11 repelling beads joined by 14 springs into two beads bridged by strands of 1, 2, 3, 3 and 5 springs

Classical beads a to k move in three dimensions. Each of the springs ab, ae, bc, bd, bg, bk, cd, ce, cf, ch, fg, hi, ij, jk has the energy r²/2, and each of the 55 pairs of beads adds −ln r, r being their distance. Springs can cross. Enclose the lowest energy E₀.

Bounds are rounded outwards (lower ones down, upper ones up), the best c down, and energies in other dimensions up. Unless stated otherwise, gaps come from the printed bounds.

For any w > 0, −ln r ≥ m(w) − wr²/2 with m = (1 + ln w)/2, and equality at w = 1/r². Giving each pair a weight w leaves Σ m(w) plus a quadratic form in the positions, with the matrix Ω = L − L(w), where L is the springs' graph Laplacian and L(w) that of the weights. So Ω ⪰ 0 proves E₀ ≥ Σ m(w).

Equal weights. The degrees are 2, 5, 5, 2, 2, 2, 2, 2, 2, 2, 2, and det(λ − L) = λ(λ − 1)(λ − 3)(λ⁴ − 10λ³ + 31λ² − 35λ + 11)(λ⁴ − 14λ³ + 65λ² − 119λ + 71). Its lowest nonzero root, 0.5057, must cover the eigenvalue 11w of L(w), so w = 0.04597 (rounded down) and E₀ ≥ −57.20.

Paths. There are 14, 22, 15, 4 pairs at graph distances D = 1, 2, 3, 4. Try w = c/D². By Cauchy–Schwarz a pair's r² is at most D times the sum of r² along a shortest path, so it loads each spring there by c/D, shared equally among such paths. The loads, divided by c, are
bk ch: 1 + 5/2 + (13/2)/3 + 2/4 = 6.1667
bc: 1 + 4/2 + (25/6)/3 + (4/3)/4 = 4.7222
ab bg ce cf: 1 + 4/2 + 3/3 + 1/4 = 4.25
hi jk: 1 + 2/2 + (9/2)/3 + 2/4 = 4
bd cd: 1 + 3/2 + 1/3 = 2.8333
ij: 1 + 2/2 + (3/2)/3 + (4/3)/4 = 2.8333
ae fg: 1 + 1/2 + (5/3)/3 + (2/3)/4 = 2.2222
Loads up to 1 keep Ω ⪰ 0, so c ≈ 0.1622. The unrounded c gives m ≈ −0.4096, −1.1027, −1.5082, −1.7959 and E₀ ≥ −59.81. Testing Ω directly allows c = 0.2586, for −46.97.

Free weights. E is convex in the Gram matrix of the beads, so its minimum in 10 dimensions is easy to find, and its unrounded distances give the best w, here rounded down.
pairs | D | r | w | m | r in 3D
ab bg ce cf | 1 | 2.150 | 0.216 | −0.2662 | 2.10–2.22
ae fg | 1 | 1.316 | 0.577 | 0.2250 | 1.32–1.35
bc | 1 | 1.477 | 0.458 | 0.1096 | 1.52
bd cd | 1 | 1.435 | 0.485 | 0.1382 | 1.30
bk ch | 1 | 2.843 | 0.123 | −0.5478 | 2.86
hi jk | 1 | 2.009 | 0.247 | −0.1992 | 2.02
ij | 1 | 1.581 | 0.4 | 0.0419 | 1.59
ac be bf cg | 2 | 2.563 | 0.152 | −0.4419 | 2.54–2.64
ad de df dg | 2 | 2.663 | 0.141 | −0.4795 | 2.23–3.19
ag ef | 2 | 3.272 | 0.0933 | −0.6860 | 3.08
ak eh fh gk | 2 | 4.472 | 0.05 | −0.9979 | 4.28–4.89
bh ck | 2 | 3.526 | 0.0804 | −0.7604 | 3.57
bj ci | 2 | 4.637 | 0.0464 | −1.0352 | 4.66
dh dk | 2 | 3.551 | 0.0793 | −0.7673 | 3.15
hj ik | 2 | 2.947 | 0.115 | −0.5814 | 2.97
af eg | 3 | 3.527 | 0.0804 | −0.7604 | 3.35
ah ek fk gh | 3 | 4.885 | 0.0418 | −1.0874 | 4.72–5.29
aj ei fi gj | 3 | 6.184 | 0.0261 | −1.3229 | 5.97–6.67
bi cj | 3 | 4.883 | 0.0419 | −1.0862 | 4.91
di dj | 3 | 5.094 | 0.0385 | −1.1285 | 4.65
hk | 3 | 2.943 | 0.115 | −0.5814 | 2.99
ai ej fj gi | 4 | 6.350 | 0.0247 | −1.3505 | 6.14–6.83
Ω has the diagonal 0.598, 3.029, 3.029, 0.23, 0.598, 0.598, 0.598, 1.057, 1.01, 1.01, 1.057, and exact elimination finds only the positive pivots 0.598, 2.00, 2.93, 0.02, 0.004, 0.354, 0.003, 0.238, 0.009, 0.01. So E₀ ≥ −38.60. Weights of 14 digits (<0.01 s) give −38.55, and with the best of 150 descents in 3D,
−38.55 ≤ E₀ ≤ −38.27.

Relative to the spring energy, which the virial theorem fixes at 27.5, the gap is 69% with equal weights, 78% with paths, 32% with the best c and 1.0% with free weights. The relaxed optimum spans 4 dimensions (numerically), with Σx² = 57.3, 10.7, 8.40, 2.20 along its principal axes. The trial has Σx² = 60.6, 10.2, 8.69. Of the gap, from unrounded values, 1.0% is the quadratic form Ω, and the tangents lose 99.0%, led by the rows of ad (46.9%), dh (9.6%) and ak (7.4%). The best energies found in 1D (−29.52) and in 2D (−37.19) obey the same bound.